Certifying the spin gap of a truncated tetrahedron in the Hubbard model

The 12 sites have one orbital each, and the 18 bonds are 1–2–…–12, 1–3, 1–10, 2–7, 4–12, 5–12, 6–8 and 9–11. The Hamiltonian is H = −t Σ hᵢⱼ + U Σ nᵢ↑nᵢ↓, where hᵢⱼ = Σσ (c†ᵢσ cⱼσ + h.c.) hops along a bond. Here t = 1 and U = 3, so energies are in units of t.

For 12 electrons in this finite lattice model, E(S) is the lowest energy with total spin S. Which spin lies lowest, and by how much?

Bounds are rounded outwards (lower ones down, upper ones up, after a tiny safety margin that can shift even round values). Gaps and percentages come from the rounded numbers.

The one-electron levels are −3, −2 (three times), 0 (twice), 1 (three times) and 2 (three times), so 12 free electrons close a shell below a gap of 1.000. The odd ring on sites 4, 5 and 12 puts the graph outside Lieb's theorem. The table has the first four of the seven possible spins.

S | multiplets | free electrons | E(S) ≤ (Lanczos vector)
0 | 226,512 | −18.00 | −10.572
1 | 382,239 | −17.00 | −9.851
2 | 196,625 | −16.00 | −9.190
3 | 44,044 | −13.00 | −7.304

The trial states suggest Δ = E(1) − E(0) ≈ 0.721, but a positive lower bound on Δ needs a lower bound on E(1) above −10.572. We minimize ⟨H⟩ over moments for which ⟨A†B⟩ is a positive semidefinite matrix, and verify the dual solution in interval arithmetic. The sector enters as ⟨A†Z⟩ = 0 for Z = Σnᵢ − 12 and the total Sᶻ − S and S⁺, which annihilate a multiplet's top state. Moments are averaged over the 24 permutations of the sites that preserve H. Rung 0 draws A and B from 1, cᵢσ, nᵢ, nᵢ↑nᵢ↓, cᵢ↑cᵢ↓ and the spins Sᵢ, and each later rung adds a family, all together with adjoints, spin-rotated images and i ↔ j.

rung | added | moments | seconds | E(0) ≥ | E(1) ≥ | Δ ≥ | Δ ≤
0 | – | 33 and 56 | 0.1 | −18.001 | −17.001 | −6.429 | 8.150
1 | nᵢ↓cᵢ↑ on the 12 sites | 44 and 78 | 0.1 | −11.904 | −11.484 | −0.912 | 2.053
2 | Sᶻᵢcⱼ↑ + S⁻ᵢcⱼ↓ on the 18 bonds | 103 and 200 | 0.3 | −11.056 | −10.632 | −0.060 | 1.205
3 | Sᶻᵢcₖ↑ + S⁻ᵢcₖ↓ on the 24 pairs i, k two bonds apart | 251 and 522 | 1.4 | −10.924 | −10.519 | 0.053 | 1.073
4 | c†ⱼ↓cᵢ↑cᵢ↓ on the 18 bonds | 397 and 826 | 3.9 | −10.903 | −10.495 | 0.077 | 1.052
5 | nᵢcⱼ↑ on the 18 bonds | 584 and 1204 | 11 | −10.826 | −10.423 | 0.149 | 0.975
6 | c†ᵢσ cⱼσ′ and cᵢσ cⱼσ′ on the 18 bonds | 651 and 1368 | 12 | −10.824 | −10.412 | 0.160 | 0.973

Rung 3 is the first to prove Δ > 0, and the last bracket is 113% as wide as the expected gap. For the other spins, rung 1 without the condition on S⁺ gives E(S) ≥ −10.402 for all S ≥ 2. So the ground state is a singlet, and these bounds put every other spin at least 0.160 higher. The differences of each rung's two lower bounds, 0.420, 0.424, 0.405, 0.408, 0.403 and 0.412 from rung 1 on, are only estimates. At rung 6, a rotation-invariant mixture with only ⟨S²⟩ ≥ 2 has 651 moments and gives E(1) ≥ −10.817, a loss of 0.405. Keeping Sᶻ = 1 but dropping the condition on S⁺ gives −10.412, with no loss at these digits.

Some uncertified moments at rung 6, beside the symmetry-averaged trial states', are:

moment | S = 0, optimum | S = 0, trial | S = 1, optimum | S = 1, trial
⟨Sᶻ₁⟩ | 0.000 | 0.000 | 0.083 | 0.083
⟨h₁₂⟩ | 0.760 | 0.742 | 0.773 | 0.761
⟨h₁,₁₀⟩ | 1.190 | 1.249 | 1.039 | 1.039
electrons per orbital at −2.000 | 1.919 | 1.917 | 1.909 | 1.902
electrons per orbital at 0.000 | 1.748 | 1.819 | 1.429 | 1.417
electrons per orbital at 1.000 | 0.190 | 0.139 | 0.417 | 0.407
electrons per orbital at 2.000 | 0.081 | 0.085 | 0.079 | 0.103

For other values of U the first rungs give these lower bounds on Δ.

U | E(0) ≤ | E(1) ≤ | difference | rung 1 | rung 2 | rung 3 | rung 4 | rung 5 | rung 6
−8 | −53.278 | −48.661 | 4.617 | 1.822 | 2.136 | 2.280 | 2.797 | 3.463 | 3.477
−2 | −24.739 | −23.501 | 1.238 | 0.151 | 0.318 | 0.400 | 0.529 | 0.798 | 0.802
1 | −15.175 | −14.259 | 0.916 | 0.341 | 0.611 | 0.645 | 0.661 | 0.694 | 0.702
2 | −12.697 | −11.874 | 0.823 | −0.316 | 0.258 | 0.333 | 0.353 | 0.409 | 0.421
4 | −8.819 | −8.196 | 0.623 | −1.381 | −0.311 | −0.168 | −0.141 | −0.060 | −0.051
8 | −4.905 | −4.560 | 0.345 | −1.861 | −0.528 | −0.348 | −0.322 | −0.259 | −0.256
16 | −2.521 | −2.351 | 0.170 | −1.256 | −0.286 | −0.148 | −0.138 | −0.114 | −0.112